Relaxation of a shock in a biased exclusion process with up to 2 particles a site

A particle hops from a site with a to a neighbour with b at rate u(a)v(b) times 25/26 to the right and 1/26 to the left, where u(1…2) = 2, 1 and v(0…1) = 3, 2. Detailed balance makes minus the generator similar to a symmetric H = Σhᵢ on the infinite chain. Bound Δ, the infimum of its positive spectrum over finite changes to the empty chain, the full chain and the kink that is empty on the left and full on the right.

All bounds are rounded outwards (lower ones down, upper ones up). The percentage width comes from the printed bounds, as does the percentage after “more than”, which is rounded up.

By occupations, minus the generator has these nonzero blocks on one bond:
01 10: [[3,−3], [−75,75]]/13, eigenvalues 0, 6
02 11 20: [[3,−3,0], [−100,104,−4], [0,−75,75]]/26, characteristic polynomial x(676x² − 4732x + 7737), eigenvalues 0, (91 − 4√34)/26, (91 + 4√34)/26
12 21: [[1,−1], [−25,25]]/13, eigenvalues 0, 2
The largest eigenvalue of any block is at most 6. The slowest blocks on two bonds are
001 010 100: [[3,−3,0], [−75,78,−3], [0,−75,75]]/13, eigenvalues 0, 63/13, 93/13
002 011 020 101 110 200: [[3,−3,0,0,0,0], [−100,110,−4,−6,0,0], [0,−75,78,0,−3,0], [0,−150,0,156,−6,0], [0,0,−100,−150,254,−4], [0,0,0,0,−75,75]]/26, eigenvalues 0, 2.56, 2.84, 4.06, 6.30, …
012 021 102 111 120 201 210: [[8,−2,−6,0,0,0,0], [−50,53,0,−3,0,0,0], [−150,0,153,−3,0,0,0], [0,−100,−100,208,−4,−4,0], [0,0,0,−75,77,0,−2], [0,0,0,−75,0,81,−6], [0,0,0,0,−50,−150,200]]/26, eigenvalues 0, 2.03, 2.65, 2.98, 5.93, …
022 112 121 202 211 220: [[3,−3,0,0,0,0], [−100,106,−2,−4,0,0], [0,−50,52,0,−2,0], [0,−75,0,78,−3,0], [0,0,−50,−100,154,−4], [0,0,0,0,−75,75]]/26, eigenvalues 0, 1.86, 2.60, 2.82, 4.48, …
122 212 221: [[1,−1,0], [−25,26,−1], [0,−25,25]]/13, eigenvalues 0, 21/13, 31/13

Upper bounds. A lone particle or hole has the band w(1 − (5/13)cos k), with w = 6 or 2, so Δ ≤ 16/13. A kink's sector has exactly one zero mode, so by min–max the second level of any truncation is at least Δ. The configurations …00122…, …001022…, …002122…, …0010022…, …0011122…, …0022122… give [[8,−6,−2,0,0,0], [−150,159,0,−6,−3,0], [−50,0,55,0,−3,−2], [0,−150,0,159,0,0], [0,−100,−100,0,216,0], [0,0,−50,0,0,55]]/26, whose lowest level is about 0.00136 and whose second is at most 1.75. A droplet, a few particles in the empty chain or holes in the full one, has no zero mode, so its first level counts. It is taken up to translation, at k = 0. Keeping more and more configurations:
sector of | configurations kept | Δ ≤ | seconds, including any abandoned larger truncations
…0022… | 5, 19, 147 | 2.21, 1.52, 1.299 | 0.6
…00122… | 6, 22, 164 | 1.75, 1.42, 1.285 | 0.6
…00200… | 3, 5, 9, 15, 31 | 2.74, 2.74, 2.74, 2.74, 2.74 | 0.04
…002100… | 8, 19, 53, 134, 526 | 2.88, 2.87, 2.87, 2.87, 2.87 | 1
…22022… | 3, 5, 9, 15, 31 | 2.45, 2.42, 2.41, 2.41, 2.41 | 0.05
…220122… | 8, 19, 53, 134, 526 | 2.72, 2.71, 2.71, 2.71, 2.71 | 1

Lower bounds. Let εₘ be the least nonzero level of m consecutive terms with open ends. Terms more than 1 apart commute, so their products are ≥ 0, and ‖h‖ ≤ 6. Squaring the block and adding its translates, as Knabe did, then gives Δ ≥ (mεₘ − 6)/(m − 1). Gosset and Mozgunov's weights j(m + 1 − j) on the terms give (28/27)(ε₆ − 9/14) at m = 6. More flexibly, a semidefinite program makes Σᵢⱼhᵢhⱼ/(m − |i − j|) − γΣhᵢ/m + Y⊗1 − 1⊗Y ≥ 0 on the block, where Y acts on the excited states of m − 1 terms, within each class of strings that they connect. Over all translates Y cancels and only distant products are missing, so H² ≥ γH and Δ ≥ γ.
m | largest matrix | εₘ ≥ | particles in it | Knabe | Gosset–Mozgunov | unknowns in Y | γ | seconds
2 | 7 | 21/13 | 5 | none | none | 5 | 1.23076 | 0.06
3 | 19 | 1.456 | 7 | none | none | – | not run | 0.01
4 | 51 | 1.377 | 9 | none | 0.210 | – | not run | 0.02
5 | 141 | 1.333 | 11 | 0.166 | 0.520 | – | not run | 0.07
6 | 393 | 1.306 | 13 | 0.3672 | 0.687 | – | not run | 0.6

At m = 2, setting Y = 0 costs under 0.1% of γ.

So 1.23076 ≤ Δ ≤ 16/13, a width of under 0.001% of the upper bound. No kink or droplet has a positive level more than 0.00075% below the lower of the lone particle's and hole's bands.